An electron in a layer with a Coulomb-like wall potential, an electric field and a magnetic field: Temple and Lehmann bounds

In effective atomic units, H = −½ d²/dz² + 1/z + 0.25z + 0.03125(z − 0.75)² acts in the 1D continuum region 0 < z < 3, with ψ = 0 on both walls. The electric force is 0.25, towards the left wall. A magnetic field B = 0.25 lies in the plane of the walls, and the momentum along them centres its parabola at z = 0.75. Enclose E, the lowest level.

Bounds, including intermediate ones, are rounded outwards (lower ones down, upper ones up). Gaps and percentages come from the printed numbers.

If E < ρ ≤ E₂, the second level, then (H − E)(H − ρ) ≥ 0. That gives Temple's E ≥ ⟨H⟩ − variance/(ρ − ⟨H⟩) whenever ⟨H⟩ < ρ. Since 1/z + 9/512 + (13/64)z + 0.03125z² ≥ 1.03, and the second level without it is at least 2.193, E₂ ≥ 3.223. Rounding down, take ρ = 3.2.

Put z = 3x and write ψ = f(x). On 0 < x < 1,
  Hf = [−256x f″ + (1536 + 81x + 2808x² + 1296x³)f]/(4608x).
The measure is dx, and f needs f(0) = 0 and f(1) = 0. The first three basis functions are
  f₁ = x − x²,  Hf₁ = 4/9 − (485/1536)x + (303/512)x² − (21/64)x³ − (9/32)x⁴
  f₂ = x² − x³,  Hf₂ = −1/9 + (2/3)x − (485/1536)x² + (303/512)x³ − (21/64)x⁴ − (9/32)x⁵
  f₃ = x³ − x⁴,  Hf₃ = −(1/3)x + x² − (485/1536)x³ + (303/512)x⁴ − (21/64)x⁵ − (9/32)x⁶
i, j | ⟨fᵢ, fⱼ⟩ | ⟨fᵢ, Hfⱼ⟩ | ⟨Hfᵢ, Hfⱼ⟩
1, 1 | 1/30 | 57787/967680 | ≈0.125476035
1, 2 | 1/60 | 54463/1935360 | 27015673/594542592
2, 2 | 1/105 | 1081/60480 | 35942639/908328960
1, 3 | 1/105 | 323/20160 | ≈0.0288196136
2, 3 | 1/168 | 15527/1290240 | ≈0.0314730572
3, 3 | 1/252 | 64411/7096320 | ≈0.0300856846

Alone, f₁ has ⟨H⟩ = 57787/32256 ≈ 1.7915 and variance 0.5548. Subtracting 0.5548/1.409 ≈ 0.3938 gives E ≥ 1.397.
The 2×2 secular equation ε² − 5.70753ε + 6.94125 ≈ 0 has roots 1.7571 and 3.9505 (rounded up), so E ≤ 1.7571. Lehmann's vector, which maximizes the Temple bound, is near
  f = f₁ + f₂ = x − x³,
  Hf = 1/3 + (539/1536)x + (53/192)x² + (135/512)x³ − (39/64)x⁴ − (9/32)x⁵,
with ⟨H⟩ = 7197/4096 ≈ 1.7571 and variance 0.2717. Subtracting 0.2717/1.443 ≈ 0.1883 gives E ≥ 1.568.
The 3×3 secular equation ε³ − 13.29508ε² + 49.68041ε − 51.28852 ≈ 0 has roots 1.7265, 3.8478 and 7.7210 (rounded up), so E ≤ 1.7265. Lehmann's vector is near
  f = 2f₁ + 9f₂ − 7f₃ = 2x + 7x² − 16x³ + 7x⁴,
  Hf = −1/9 + (5915/768)x − (4433/512)x² + (1321/192)x³ − (3921/512)x⁴ − (15/64)x⁵ + (63/32)x⁶,
with ⟨H⟩ ≈ 1.728178 and variance 0.008894. Subtracting 0.008894/1.472 ≈ 0.006042 gives E ≥ 1.72213.

More polynomials close the gap, which is given relative to Δ = E₂ − E ≈ 1.87:
functions | Ritz upper | Temple with Ritz's vector | Lehmann lower | gap/Δ | seconds
1 | 1.80 | 1.39 | 1.39 | 0.22 | 0.001
2 | 1.76 | 1.56 | 1.58 | 0.096 | 0.002
3 | 1.7265 | 1.7169 | 1.7226 | 0.0021 | 0.004
4 | 1.7264 | 1.7192 | 1.7234 | 0.0016 | 0.005
6 | 1.726025 | 1.725981 | 1.726007 | 9.6e-6 | 0.007
8 | 1.726024225 | 1.726024156 | 1.726024200 | 1.3e-8 | 0.01

The lower bound that each floor gives, with three functions (the last is min Hψ/ψ for a polynomial with one node):
floor | ρ | Lehmann
potential's minimum | 3.223 | 1.72275
local energy | 3.59 | 1.72366
At ρ = 3.2, raising the lower bound from 1.7226 to 1.726024200 closes 88% of the 3-function gap.

Local-energy bounds on the same level as the outer wall moves:
outer wall's z | lower | upper
2.1 | 2.4863 | 2.4864
2.7 | 1.8907 | 1.8908
3 | 1.7260 | 1.7261
3.9 | 1.4796 | 1.4797